Four estimates tested against bounds for the transverse-field Ising model on a strip of three triangles

The bonds ⟨ij⟩ are 1–2, 1–3, 2–3, 2–4, 3–4, 3–5, 4–5. With Pauli matrices, H = Σ J ZᵢZⱼ − Σ h Xᵢ. On which side of the lowest eigenvalue E₀ do the usual estimates from three moments of a state φ fall?
  (a) J = −1; h = 4; φ is built from a configuration of lowest energy
  (b) J = −3 on 2–4, −2 on 1–2, 4–5 and −1 elsewhere; h = 2; φ is built from a configuration of lowest energy

Bounds are rounded outwards (lower ones down, upper ones up), while estimates and Ritz values are rounded to the nearest. Percentages come from the rounded numbers as printed.

(a) No off-diagonal element is positive, so by Perron–Frobenius some ground state is nonnegative and has every symmetry. Up to the site permutation (1 5)(2 4), and flipping all spins, the amplitudes (with their weights) are ψ₁ on ↑↑↑↑↑ (2), ψ₂ on ↓↑↑↑↑ (4), ψ₃ on ↑↓↑↑↑ (4), ψ₄ on ↑↑↓↑↑ (2), ψ₅ on ↓↓↑↑↑ (4), ψ₆ on ↓↑↓↑↑ (4), ψ₇ on ↓↑↑↓↑ (4), ψ₈ on ↓↑↑↑↓ (2), ψ₉ on ↑↓↓↑↑ (4), ψ₁₀ on ↑↓↑↓↑ (2). The weight w counts the configurations that share an amplitude. H is symmetric for the squared norm Σ wψ², and ⟨H⟩ = Σ wψ(Hψ)/Σ wψ². On the amplitudes, H acts as
  (Hψ)₁ = −7ψ₁ − 8ψ₂ − 8ψ₃ − 4ψ₄
  (Hψ)₂ = −4ψ₁ − 3ψ₂ − 4ψ₅ − 4ψ₆ − 4ψ₇ − 4ψ₈
  (Hψ)₃ = −4ψ₁ − ψ₃ − 4ψ₅ − 4ψ₇ − 4ψ₉ − 4ψ₁₀
  (Hψ)₄ = −4ψ₁ + ψ₄ − 8ψ₆ − 8ψ₉
  (Hψ)₅ = −4ψ₂ − 4ψ₃ − 5ψ₅ − 4ψ₆ − 4ψ₉
  (Hψ)₆ = −4ψ₂ − 4ψ₄ − 4ψ₅ + ψ₆ − 4ψ₇ − 4ψ₁₀
  (Hψ)₇ = −4ψ₂ − 4ψ₃ − 4ψ₆ − ψ₇ − 4ψ₉
  (Hψ)₈ = −8ψ₂ + ψ₈ − 8ψ₉ − 4ψ₁₀
  (Hψ)₉ = −4ψ₃ − 4ψ₄ − 4ψ₅ − 4ψ₇ − 4ψ₈ + 3ψ₉
  (Hψ)₁₀ = −8ψ₃ − 8ψ₆ − 4ψ₈ + ψ₁₀

φ = (1, 0, 0, 0, 0, 0, 0, 0, 0, 0) has Hφ = (−7, −4, −4, −4, 0, 0, 0, 0, 0, 0) and H²φ = (129, 40, 32, 24, 32, 32, 32, 32, 32, 32). Its means of H, H² and H³ are −14/2, 258/2, −3150/2, so its energy is η = −7, with variance σ² = 80 and third central moment κ = 448. In the span of φ and Hφ, the Ritz values are η + y ± √(y² + σ²) with y = κ/(2σ²), here −21/5 ± √(196/25 + 80) ≈ −13.572, 5.172, and φ's squared overlap with the lower state is p = [1 + y/√(y² + σ²)]/2 ≈ 0.649.

For any positive ψ, the lowest level is a weighted average of the entry-by-entry ratios Hψ/ψ, as the overlap of ψ with that nonnegative ground state shows. So the least ratio is a lower bound (Barta), while ⟨H⟩ is an upper bound. ψ = (46, 34, 30, 27, 29, 26, 23, 26, 23, 26) gives Hψ = (−942, −702, −618, −549, −597, −530, −475, −534, −471, −526), with ratios of about −20.48, −20.65, −20.6, −20.33, −20.59, −20.38, −20.65, −20.54, −20.48, −20.23. The least gives E₀ ≥ −475/23 ≥ −20.6522, and ⟨H⟩ = (−86664 − 95472 − 74160 − 29646 − 69252 − 55120 − 43700 − 27768 − 43332 − 27352)/(4232 + 4624 + 3600 + 1458 + 3364 + 2704 + 2116 + 1352 + 2116 + 1352) ≤ −20.5240.

Hence −20.6522 ≤ E₀ ≤ −20.5240, a gap of 0.95% of the trial energy's depth below the best unsymmetrized configuration (at −7). Numerically (uncertified) E₀ ≈ −20.5248, so the lower bound has over 99% of the slack.

Set against that enclosure, the estimates from φ (with the Ritz values and p unrounded) are
  Weinstein, η − σ: −15.944, above E₀
  Temple, η − σ²/(β − η) with the upper Ritz value for β: −13.572, above E₀
  Davidson, which multiplies the lower Ritz value's gain on η by 2 − p: −15.877, above E₀
  connected moments, η − σ⁴/κ: −21.286, below E₀
Temple's formula has returned the lower Ritz value, an upper bound: it needs a β that is at most the second level. Weinstein's interval η ± σ always holds some level, but here not the lowest.

(b) Now
  (Hψ)₁ = −11ψ₁ − 4ψ₂ − 4ψ₃ − 2ψ₄
  (Hψ)₂ = −2ψ₁ − 5ψ₂ − 2ψ₅ − 2ψ₆ − 2ψ₇ − 2ψ₈
  (Hψ)₃ = −2ψ₁ + ψ₃ − 2ψ₅ − 2ψ₇ − 2ψ₉ − 2ψ₁₀
  (Hψ)₄ = −2ψ₁ − 3ψ₄ − 4ψ₆ − 4ψ₉
  (Hψ)₅ = −2ψ₂ − 2ψ₃ − 3ψ₅ − 2ψ₆ − 2ψ₉
  (Hψ)₆ = −2ψ₂ − 2ψ₄ − 2ψ₅ − ψ₆ − 2ψ₇ − 2ψ₁₀
  (Hψ)₇ = −2ψ₂ − 2ψ₃ − 2ψ₆ + 5ψ₇ − 2ψ₉
  (Hψ)₈ = −4ψ₂ + ψ₈ − 4ψ₉ − 2ψ₁₀
  (Hψ)₉ = −2ψ₃ − 2ψ₄ − 2ψ₅ − 2ψ₇ − 2ψ₈ + 5ψ₉
  (Hψ)₁₀ = −4ψ₃ − 4ψ₆ − 2ψ₈ + ψ₁₀

φ = (1, 0, 0, 0, 0, 0, 0, 0, 0, 0) has Hφ = (−11, −2, −2, −2, 0, 0, 0, 0, 0, 0) and H²φ = (141, 32, 20, 28, 8, 8, 8, 8, 8, 8). Its means of H, H² and H³ are −22/2, 282/2, −3630/2, so η = −11, with σ² = 20 and κ = 176. The Ritz values are −33/5 ± √(484/25 + 20) ≈ −12.874, −0.326, and p ≈ 0.851.

ψ = (49, 18, 10, 14, 8, 8, 5, 7, 5, 6) gives Hψ = (−679, −244, −136, −192, −106, −110, −57, −97, −63, −80), with ratios of about −13.86, −13.56, −13.6, −13.71, −13.25, −13.75, −11.4, −13.86, −12.6, −13.33. The least gives E₀ ≥ −97/7 ≥ −13.8572, and ⟨H⟩ = (−66542 − 17568 − 5440 − 5376 − 3392 − 3520 − 1140 − 1358 − 1260 − 960)/(4802 + 1296 + 400 + 392 + 256 + 256 + 100 + 98 + 100 + 72) ≤ −13.7102.

Hence −13.8572 ≤ E₀ ≤ −13.7102, a gap of 5.4% of the trial energy's depth below the best unsymmetrized configuration (at −11). Numerically E₀ ≈ −13.7210, so the lower bound has 93% of the slack.

Set against that enclosure, the estimates from φ (with the Ritz values and p unrounded) are
  Weinstein: −15.472, below E₀
  Temple: −12.874, above E₀
  Davidson: −13.154, above E₀
  connected moments: −13.273, above E₀